Bounds on the lowest ²Σ⁺ and ⁴Σ⁺ levels of LiHe₂⁴⁺ (line, R = 2 bohr)

Three electrons move in the continuum around fixed nuclei: Li, He(1) and He(2) lie on a line in that order, with spacing R, where R = 2. In atomic units Ĥ = h₁ + h₂ + h₃ + 1/r₁₂ + 1/r₁₃ + 1/r₂₃, with h = −∇²/2 − 3/r_Li − 2/r_He(1) − 2/r_He(2). Energies omit the nuclear repulsion, 4/2 + 6/2 + 6/4 = 6.5. The point group is C∞v, of whose rotations about the z axis only multiples of 45° are used to sort the states. In each of the sectors ²Σ⁺ (totally symmetric) and ⁴Σ⁺, the levels are E₀ ≤ E₁ ≤ …, with each multiplet counted once. Enclose E₀.

Bounds are rounded outwards (lower ones and ρ down, upper ones up). Percentage gaps come from the printed numbers.

The simplest bound unites the centres. With the hydrogen-like g_A = −∇²/2 − 7/r_A, h = (3/7)g_Li + (2/7)g_He(1) + (2/7)g_He(2), so dropping the repulsion and filling each g's shells gives at least −55.125 for doublets (1s² 2s) and −36.75 for quartets (1s 2s 2p). The states of h below −1.25 are counted by the eigenvalues above 1 of its Birman–Schwinger kernel. Expanding that in 1950 Sturmians, with a bound on the rest, shows that eigenvalue number 25 is at most 0.975, so there are only 24: 10×σ + 5×π + 2×δ. Gaussian orbitals |i⟩ approximate those, and 3×σ + 2×π more allow for correlation. Bounds on their residuals prove h ≥ Σ eᵢ|i⟩⟨i| − 1.25(1 − P), where P projects on all 31. These are the main ones used below, with their radius about the centre of charge, their mean inverse distance from each kind of centre (which shows where they sit) and their e:

orbital | √⟨r²⟩ | ⟨1/r_Li⟩ | ⟨1/r_He(1)⟩ | ⟨1/r_He(2)⟩ | e
1σ | 1.77 | 2.97 | 0.52 | 0.25 | −6.016
2σ | 0.977 | 0.54 | 1.96 | 0.55 | −4.498
3σ | 2.26 | 0.30 | 0.63 | 1.92 | −3.730
1π | 1.85 | 0.66 | 0.63 | 0.34 | −2.672
4σ | 1.7 | 0.84 | 0.85 | 0.47 | −2.586
5σ | 2.6 | 0.69 | 0.47 | 0.30 | −2.262
6σ | 2.6 | 0.50 | 0.61 | 0.49 | −2.045
1δ | 2.6 | 0.40 | 0.45 | 0.31 | −1.730

Without repulsion a configuration has its bare energy, the sum of its e. Bazley's projection restores part of the repulsion: by Cauchy–Schwarz, 1/r₁₂ is at least the operator that is (Q r₁₂ Q)⁻¹ on a set Q of orbital pairs and 0 elsewhere. One use of it is to split Ĥ into pairs, as half the sum of hᵢ + hⱼ + 2/rᵢⱼ. Each term is then above −9.584 (³Σ⁺) as a triplet and −9.628 (¹Σ⁺) as a singlet. That gives (3/4)(−9.584 − 9.628) ≥ −14.409 for doublets, which have on average 3/2 pairs of each kind, and (3/2)(−9.584) ≥ −14.376 for quartets, whose three pairs are all triplets. With the three projected repulsions kept together, a state with an electron outside P is only known to lie above the other two electrons' bound plus that electron's −1.25. That is a ceiling on the bounds, at −10.524 − 1.25 = −11.774 for doublets and −10.031 − 1.25 = −11.281 for quartets. With all pairs in Q, the sectors with the lowest bounds are:

sector | lowest configuration | bare | configurations | E₀ ≥
²Σ⁺ | (1σ)² 2σ | −6.016 − 6.016 − 4.498 = −16.530 | 1515 | −14.053
²Π | (1σ)² 1π | −6.016 − 6.016 − 2.672 = −14.704 | 1946 | −12.250
²Δ | (1σ)² 1δ | −6.016 − 6.016 − 1.730 = −13.762 | 1181 | ceiling
⁴Σ⁺ | 1σ 2σ 3σ | −6.016 − 4.498 − 3.730 = −14.244 | 614 | −12.982
⁴Π | 1σ 2σ 1π | −6.016 − 4.498 − 2.672 = −13.186 | 903 | −11.668
⁴Δ | 1σ 2σ 1δ | −6.016 − 4.498 − 1.730 = −12.244 | 529 | ceiling
⁴Σ⁻ | 1σ (1π)² | −6.016 − 2.672 − 2.672 = −11.360 | 445 | ceiling

The next bare energies in ²Σ⁺ are (1σ)² 3σ at −15.762, 1σ (2σ)² at −15.012 and (1σ)² 4σ at −14.618. The next bare energies in ⁴Σ⁺ are 1σ 2σ 4σ at −13.100, 1σ 2σ 5σ at −12.776 and 1σ 2σ 6σ at −12.559. With Q limited to pairs of the lowest orbitals (41 s in all), the ceiling and the first two levels' bounds are:

orbitals | ²Σ⁺ ceiling | E₀ ≥ | E₁ ≥ | ⁴Σ⁺ ceiling | E₀ ≥ | E₁ ≥
2 | −11.933 | −14.414 | −14.243 | −11.307 | −13.788 | −12.644
3 | −11.932 | −14.250 | −13.821 | −11.301 | −13.047 | −12.638
5 | −11.930 | −14.248 | −13.820 | −11.301 | −13.047 | −12.638
7 | −11.899 | −14.200 | −13.770 | −11.289 | −13.010 | −12.085
12 | −11.888 | −14.186 | −13.756 | −11.288 | −13.006 | −11.731
18 | −11.878 | −14.174 | −13.742 | −11.287 | −12.997 | −11.548
24 | −11.875 | −14.169 | −13.737 | −11.286 | −12.992 | −11.531
27 | −11.855 | −14.146 | −13.715 | −11.284 | −12.988 | −11.525
31 | −11.774 | −14.053 | −13.626 | −11.281 | −12.982 | −11.507

For a normalized ψ of K symmetrized correlated Gaussians, λ = ⟨Ĥ⟩ is an upper bound and r = (Ĥ − λ)ψ is the residual. If λ < ρ ≤ E₁, then (Ĥ − E₀)(Ĥ − ρ) ≥ 0, which gives Temple's E₀ ≥ λ − ‖r‖²/(ρ − λ). Even with half its kinetic energy, h is certified to stay above −12.9. So with T the electrons' kinetic energy and any s > 0, Ĥ + c ≥ (T + s)/2 for c = 38.7 + s/2. Dividing the product by Ĥ + c discounts the residual's short wavelengths, and gives the weighted bound E₀ ≥ λ − μ(ρ + c)/(ρ − λ) for a certified μ ≥ 2⟨r|(T + s)⁻¹|r⟩. Both norms are rounded up far enough to cover the rounding of λ.

²Σ⁺ has ρ = −13.626, s = 10 and c = 43.7:

K | λ | ‖r‖² | μ | Temple's bound | weighted bound | seconds
4 | −13.440 | 30.2 | 0.272 | no bound | no bound | 0.3
8 | −13.726 | 30.1 | 0.227 | −314.8 | −81.994 | 0.8
16 | −13.828 | 18.4 | 0.0815 | −105.0 | −25.962 | 1.6
32 | −13.861 | 13.3 | 0.0300 | −70.5 | −17.701 | 4.2
64 | −13.875 | 7.65 | 0.00907 | −44.6 | −14.971 | 11
128 | −13.879 | 3.68 | 0.00189 | −28.5 | −14.104 | 40
256 | −13.8799 | 1.83 | 0.000417 | −21.09 | −13.9293 | 140

In the last row ρ − λ = 0.2539, so the weighted bound subtracts 0.000417·30.074/0.2539 ≤ 0.0494.

⁴Σ⁺ has ρ = −11.507, s = 10 and c = 43.7:

K | λ | ‖r‖² | μ | Temple's bound | weighted bound | seconds
4 | −12.677 | 32.3 | 0.446 | −40.3 | −24.949 | 0.3
8 | −12.856 | 22.8 | 0.151 | −29.8 | −16.460 | 0.6
16 | −12.928 | 14.6 | 0.0515 | −23.3 | −14.095 | 1.3
32 | −12.950 | 7.60 | 0.0132 | −18.22 | −13.245 | 3.0
64 | −12.9570 | 4.69 | 0.00379 | −16.20 | −13.0412 | 8.7
128 | −12.9586 | 2.34 | 0.000782 | −14.58 | −12.9760 | 32
256 | −12.95900 | 1.06 | 0.000154 | −13.690 | −12.96242 | 130

In the last row ρ − λ = 1.45200, so the weighted bound subtracts 0.000154·32.193/1.45200 ≤ 0.00342.

Here are the lower bounds together. In brackets is each one's gap to the best upper bound, relative to the ionization energy (the ion's ground energy, from a separate trial function, less this level's upper bound: −10.386 + 13.879 = 3.493 for ²Σ⁺) and the mean electron repulsion (1.261 for ⁴Σ⁺).

method | ²Σ⁺ | ⁴Σ⁺
united centres | −55.125 (1181%) | −36.75 (1887%)
bare | −16.530 (76%) | −14.244 (102%)
pairs | −14.409 (15%) | −14.376 (112%)
Bazley, 31 orbitals | −14.053 (5.0%) | −12.982 (1.8%)
Temple | −21.09 (206%) | −13.690 (58%)
weighted | −13.9293 (1.4%) | −12.96242 (0.27%)
E₀ ∈ | [−13.9293, −13.8799] | [−12.96242, −12.95900]

⁴Σ⁺ − ²Σ⁺ is in [0.91748, 0.97030], and the first row whose bound on ⁴Σ⁺ proves that order is "Bazley, 31 orbitals". Adding 6.5 for the centres puts ²Σ⁺ above −7.430, at least 1.792 above separated ground-state Li⁺ + He⁺ + He²⁺ (at most −(3 − 5/16)² − 2 ≤ −9.222, by a screened 1s² trial function). Adding 6.5 for the centres puts ⁴Σ⁺ above −6.463, at least 2.037 above separated ground-state Li²⁺ + He⁺ + He⁺ (−9/2 − 2 − 2 = −8.5). The lowest doublet is ²Σ⁺, as the same methods give ²Π ≥ −12.250 and at least −11.774 in every other sector. The lowest quartet is ⁴Σ⁺, as the same methods give ⁴Π ≥ −11.668 and at least −11.281 in every other sector. The last trial functions have these means, which are not bounds (Σ runs over the electrons or their pairs, and equivalent centres are averaged):

state | kinetic energy | r₁₂ | Σ1/rᵢⱼ | Σ1/r_Li | Σ1/r_He(1) | Σ1/r_He(2)
²Σ⁺ | 9.012 | 2.11 | 2.372 | 5.711 | 2.616 | 1.449
⁴Σ⁺ | 8.817 | 2.78 | 1.261 | 3.788 | 3.074 | 2.762